Ising model on the bcc lattice, with J₁, J₃, W and h

The infinite bcc lattice consists of the integer points (x, y, z) with all three coordinates even or all odd, with metric R² = x² + y² + z². Each site has a spin σ = ±1, and H = Σ J σᵢσⱼ + Σ W σᵢσⱼσₖ − Σ h σᵢ, counting each pair once, with couplings labelled by symmetry class. W acts on every image of the triangle (0,0,0), (2,2,0), (1,1,1) (12 per site).

class | R² | example | pairs per site
1 | 3 | (0,0,0) to (1,1,1) | 4
3 | 8 | (0,0,0) to (2,2,0) | 6

Bound the ground-state energy per site, E₀, for (J₁, J₃, W, h) = (3, −1, 1, 45), (5, 4, −1, 50), (5, 5, −1, 17), (−10, 7, 1, 7) and (4, 1, 1, 6).

With spatial averages M = ⟨σ⟩, C = ⟨σᵢσⱼ⟩ and T = ⟨σᵢσⱼσₖ⟩, the energy per site is E = 4J₁C₁ + 6J₃C₃ + 12WT − hM. An inequality that holds in every state of a small cluster can be averaged over all the cluster's symmetry images. That makes it a linear constraint on these moments in any configuration, periodic or not. Below, a, b, c, … are the values on a cluster's sites, in order, and brackets give the classes of their pairs. Each step adds a constraint that the last optimum violates, and minimizes E again. The steps were picked from a wider search, with the final certificate known.

For (3, −1, 1, 45), E = −45M + 12C₁ − 6C₃ + 12T. Term by term, E ≥ −75 at the moments (M, C₁, C₃, T) = (1, −1, 1, −1).
On the pair a (0,0,0), b (1,1,1) [in class 1], L₁ = ⟨(1−a)(1−b)⟩ = 1 − 2M + C₁ ≥ 0. It was −2 at the last optimum; now linear programming gives E ≥ −51 at (1, 1, 1, −1).
On the triangle a (0,0,0), b (2,2,0), c (1,1,1) [ab in class 3; abc in T], ⟨(1−a)(1+b)(1−c) + (1+a)(1−b)(1−c)⟩ = 2 − 2M − 2C₃ + 2T, so L₂ = 1 − M − C₃ + T ≥ 0. It was −2; now E ≥ −39 at (1, 1, −1, −1).
On (0,0,0), (2,2,0) [in class 3], L₃ = ⟨(1−a)(1−b)⟩ = 1 − 2M + C₃ ≥ 0. It was −2; now E ≥ −29 at (1/3, −1/3, −1/3, −1).
On the regular tetrahedron a (0,0,0), b (2,2,0), c (2,0,2), d (0,2,2) [all pairs in class 3], ⟨(a+b+c+d−1)²⟩ = 5 − 8M + 12C₃ ≥ 1, as the sum is odd, so L₄ = 1 − 2M + 3C₃ ≥ 0. It was −2/3; now E ≥ −57/2 at (1/2, 0, 0, −1/2).
On the centred tetrahedron a (0,0,0), b (2,2,0), c (1,1,1), d (2,0,2), e (0,2,2) [ac, bc, cd, ce in class 1; ab, ad, ae, bd, be, de in 3], ⟨(a+b+c+d+e−2)²⟩ = 9 − 20M + 8C₁ + 12C₃ ≥ 1, so L₅ = 2 − 5M + 2C₁ + 3C₃ ≥ 0. It was −1/2; now E ≥ −141/5 at (3/5, 1/5, 1/5, −1/5).
The certificate is E + 141/5 = (54/5)L₁ + 12L₂ + (21/5)L₃ + (3/5)L₅, in which no term is negative. From above, a search of periodic cells suggests σ = −1 only where 2x + z ≡ 0 mod 5 (5-site cell). Per cell 8 of 20 and 12 of 30 pairs are antiparallel, which matches the optimum, so E₀ = −141/5.
Relative to the ordering energy (a uniformly random configuration’s energy minus this one’s), 141/5, the gap went 166%, 81%, 38%, 2.8%, 1.1%, 0, and dropping one constraint reopens it to 38% (L₁), 81% (L₂), 9.9% (L₃) or 1.1% (L₅). As C₁ = 1/5 + (1/5)L₁ − (6/5)L₃ + (2/5)L₅, any configuration within ε of E₀ has 1/5 − (2/7)ε ≤ C₁ ≤ 1/5 + (2/3)ε.

For (5, 4, −1, 50), E = −50M + 20C₁ + 24C₃ − 12T. With L₁ to L₅, E ≥ −166/5 at (3/5, 1/5, 1/5, 1).
On (0,0,0), (2,2,0), (1,1,1) [ac, bc in 1; ab in 3; abc in T], L₆ = ⟨(1−a)(1−b)(1−c)⟩ = 1 − 3M + 2C₁ + C₃ − T ≥ 0. It was −6/5; now E ≥ −22 at (1/2, 3/4, 0, 1).
On (0,0,0), (2,2,0), (1,1,1) [ac, bc in 1; ab in 3], (a+b−c)² ≥ 1 gives L₇ = 1 − 2C₁ + C₃ ≥ 0. It was −1/2; now E ≥ −21 at (1/2, 1/2, 0, 1/2).
On the sites of L₅, ⟨(a+b−c+d+e−2)²⟩ = 9 − 12M − 8C₁ + 12C₃ ≥ 1, so L₈ = 2 − 3M − 2C₁ + 3C₃ ≥ 0. It was −1/2; now E ≥ −20 at (1/2, 1/4, 0, 0).
The certificate is E + 20 = 3L₃ + L₄ + 12L₆ + 2L₈. Take σ = −1 only at (0,0,0), with periods (1,1,1), (−1,3,−1), (−1,−1,3) (4-site cell). Per cell 6 of 16 and 12 of 24 pairs are antiparallel, which matches the optimum, so E₀ = −20.
Relative to the ordering energy, 20, the gap went 66%, 10%, 5.0%, 0, and dropping one constraint reopens it to 66% (L₆) or 5.0% (L₈). Dropping just L₃ or L₄ costs nothing. The simpler choice of σ = +1 everywhere has moments (1, 1, 1, 1), so the certificate's nonzero term is L₄ = 2, and it lies 2 above the lower bound.

For (5, 5, −1, 17), E = −17M + 20C₁ + 30C₃ − 12T. With L₁ to L₈, E ≥ −45 at (−1, −1, −1, 1).
On the sites of L₇, (a+b+c)² ≥ 1 gives L₉ = 1 + 2C₁ + C₃ ≥ 0. It was −2; now E ≥ −247/9 at (−1/3, −2/9, −5/9, 1).
On (2,0,0), (0,2,0), (0,0,2) [all pairs in class 3], (a+b+c)² ≥ 1 gives L₁₀ = 1 + 3C₃ ≥ 0. It was −2/3; now E ≥ −23 at (−1/3, −1/3, −1/3, 1).
On the sites of L₅, ⟨(a+b+c+d+e)²⟩ = 5 + 8C₁ + 12C₃ ≥ 1, so L₁₁ = 1 + 2C₁ + 3C₃ ≥ 0. It was −2/3; now E ≥ −181/9 at (−1/9, 0, −1/3, 1).
On the centred tetrahedron a (0,0,0), b (2,2,0), c (1,1,1), d (2,0,2), e (0,2,2), add these lines, whose means follow the arrows:
  −(a + b + d + e) − 2c → −6M
  ac + bc + cd + ce → 4C₁
  ab + ad + ae + bd + be + de → 6C₃
  −(abc + acd + ace + bcd + bce + cde) → −6T
Over 2⁵ states the least sum is −2, so L₁₂ = 1 − 3M + 2C₁ + 3C₃ − 3T ≥ 0. It was −8/3; now E ≥ −11 at (1/5, −1/5, −1/5, −1/5).
The certificate is E + 11 = L₅ + 5L₁₁ + 4L₁₂. Take σ = −1 only where 2x + z ≡ 0, 1 mod 5 (5-site cell). Per cell 12 of 20 and 18 of 30 pairs are antiparallel, which matches the optimum, so E₀ = −11.
Relative to the ordering energy, 11, the gap went 309%, 149%, 109%, 83%, 0, and dropping one constraint reopens it to 27% (L₁₁) or 83% (L₁₂). Dropping just L₅ costs nothing. For general couplings the multipliers are (6J₃ + 12W + h − 6J₁)/5 on L₅, 3J₁ − 3J₃ on L₆, (6J₁ + 4J₃ + 8W − h)/5 on L₁₁ and J₃ − J₁ − 4W on L₁₂. Varying h alone, the proof holds for 12 ≤ h ≤ 42. Below 12 the structure is beaten by σ = −1 only where 3x − z ≡ 0, 2 mod 8 (4-site cell), with moments (0, −1/2, 0, 0). Above 42 it is beaten by σ = −1 only at (0,0,0), with periods (1,1,1), (−1,3,−1), (−1,−1,3) (4-site cell), with moments (1/2, 1/4, 0, 0).

For (−10, 7, 1, 7), E = −7M − 40C₁ + 42C₃ + 12T. With L₁ to L₁₂, E ≥ −118/3 at (0, 1/3, −1/3, −1).
On the sites of L₆, L₁₃ = ⟨(1−a)(1−b)(1+c)⟩ = 1 − M − 2C₁ + C₃ + T ≥ 0. It was −1; now E ≥ −97/3 at (−1, 1/3, −1/3, −1).
On the sites of L₃, L₁₄ = ⟨(1+a)(1+b)⟩ = 1 + 2M + C₃ ≥ 0. It was −4/3; now E ≥ −29 at (−1/3, 1/3, −1/3, −1/3).
On the sites of L₅, ⟨(a+b−c+d+e)²⟩ = 5 − 8C₁ + 12C₃ ≥ 1, so L₁₅ = 1 − 2C₁ + 3C₃ ≥ 0. It was −2/3; now E ≥ −71/3 at (−1/3, 0, −1/3, −1).
On the sites of L₁₂, add:
  2c − (a + b + d + e) → −2M
  −(ac + bc + cd + ce) → −4C₁
  ab + ad + ae + bd + be + de → 6C₃
  abc + acd + ace + bcd + bce + cde → 6T
Over 2⁵ states the least sum is −2, so L₁₆ = 1 − M − 2C₁ + 3C₃ + 3T ≥ 0. It was −8/3; now E ≥ −20 at (0, 1/2, 0, 0).
The certificate is E + 20 = (9/2)L₇ + (9/2)L₁₃ + (17/2)L₁₅ + (5/2)L₁₆. Take σ = −1 only where x − z ≡ 0, 2 mod 8 (4-site cell). Per cell 4 of 16 and 12 of 24 pairs are antiparallel, which matches the optimum, so E₀ = −20.
Relative to the ordering energy, 20, the gap went 97%, 62%, 45%, 18%, 0, and dropping one constraint reopens it to 9.0% (L₇), 5.0% (L₁₃), 23% (L₁₅) or 18% (L₁₆). For general couplings the multipliers are (12W − 6J₁ − 6J₃ − 3h)/2 on L₇, (3h − 12W)/2 on L₁₃, (2J₁ + 6J₃ − 12W + h)/2 on L₁₅ and (12W − h)/2 on L₁₆. Varying h alone, the proof holds for 4 ≤ h ≤ 10.

For (4, 1, 1, 6), E = −6M + 16C₁ + 6C₃ + 12T. With L₁ to L₁₆, E ≥ −96/5 at (−1/5, −3/5, 1/5, −1).
On the sites of L₆, L₁₇ = ⟨(1+a)(1+b)(1+c)⟩ = 1 + 3M + 2C₁ + C₃ + T ≥ 0. It was −8/5; now E ≥ −232/13 at (3/13, −7/13, 1/13, −9/13).
On the tetrahedron a (2,0,0), b (0,2,0), c (1,1,1), d (0,0,2) [ac, bc, cd in 1; ab, ad, bd in 3], ⟨(a+b+c+d−1)²⟩ = 5 − 8M + 6C₁ + 6C₃ ≥ 1, so L₁₈ = 2 − 4M + 3C₁ + 3C₃ ≥ 0. It was −4/13; now E ≥ −17 at (1/5, −1/2, 1/10, −7/10).
On the sites of L₁₂, add:
  2c + a + b + d + e → 6M
  ac + bc + cd + ce → 4C₁
  ab + ad + ae + bd + be + de → 6C₃
  abc + acd + ace + bcd + bce + cde → 6T
Over 2⁵ states the least sum is −2, so L₁₉ = 1 + 3M + 2C₁ + 3C₃ + 3T ≥ 0. It was −6/5; now E ≥ −104/7 at (1/7, −5/7, 3/7, −3/7).
On a (1,1,−1), b (0,0,0), c (2,0,0), d (0,2,0), e (1,1,1), add:
  −(a + e) → −2M
  ac + ad + ce + de → 4C₁
  cd → C₃
  2ae − (bc + bd) → 0, in a further class 2, with R² = 4
  acd + cde → 2T
Over 2⁵ states the least sum is −3, so L₂₀ = 3 − 2M + 4C₁ + C₃ + 2T ≥ 0. It was −4/7; now E ≥ −40/3 at (1/3, −1/3, 1/9, −5/9).
The certificate is E + 40/3 = 2L₁ + (5/3)L₂ + (5/3)L₁₉ + (8/3)L₂₀. Take σ = −1 only where z ≡ 0 mod 3 (3-site cell, C11b order). Per cell 8 of 12 and 8 of 18 pairs are antiparallel, which matches the optimum, so E₀ = −40/3.
Relative to the ordering energy, 40/3, the gap went 44%, 34%, 28%, 11%, 0, and dropping one constraint reopens it to 7.4% (L₂), 7.6% (L₁₉) or 11% (L₂₀). Dropping just L₁ costs nothing. As T = −5/9 + (1/3)L₁ + (11/18)L₂ + (5/18)L₁₉ − (2/9)L₂₀, any configuration within ε of E₀ has −5/9 − (1/12)ε ≤ T ≤ −5/9 + (11/30)ε.

The searches whose results were kept took 2 s.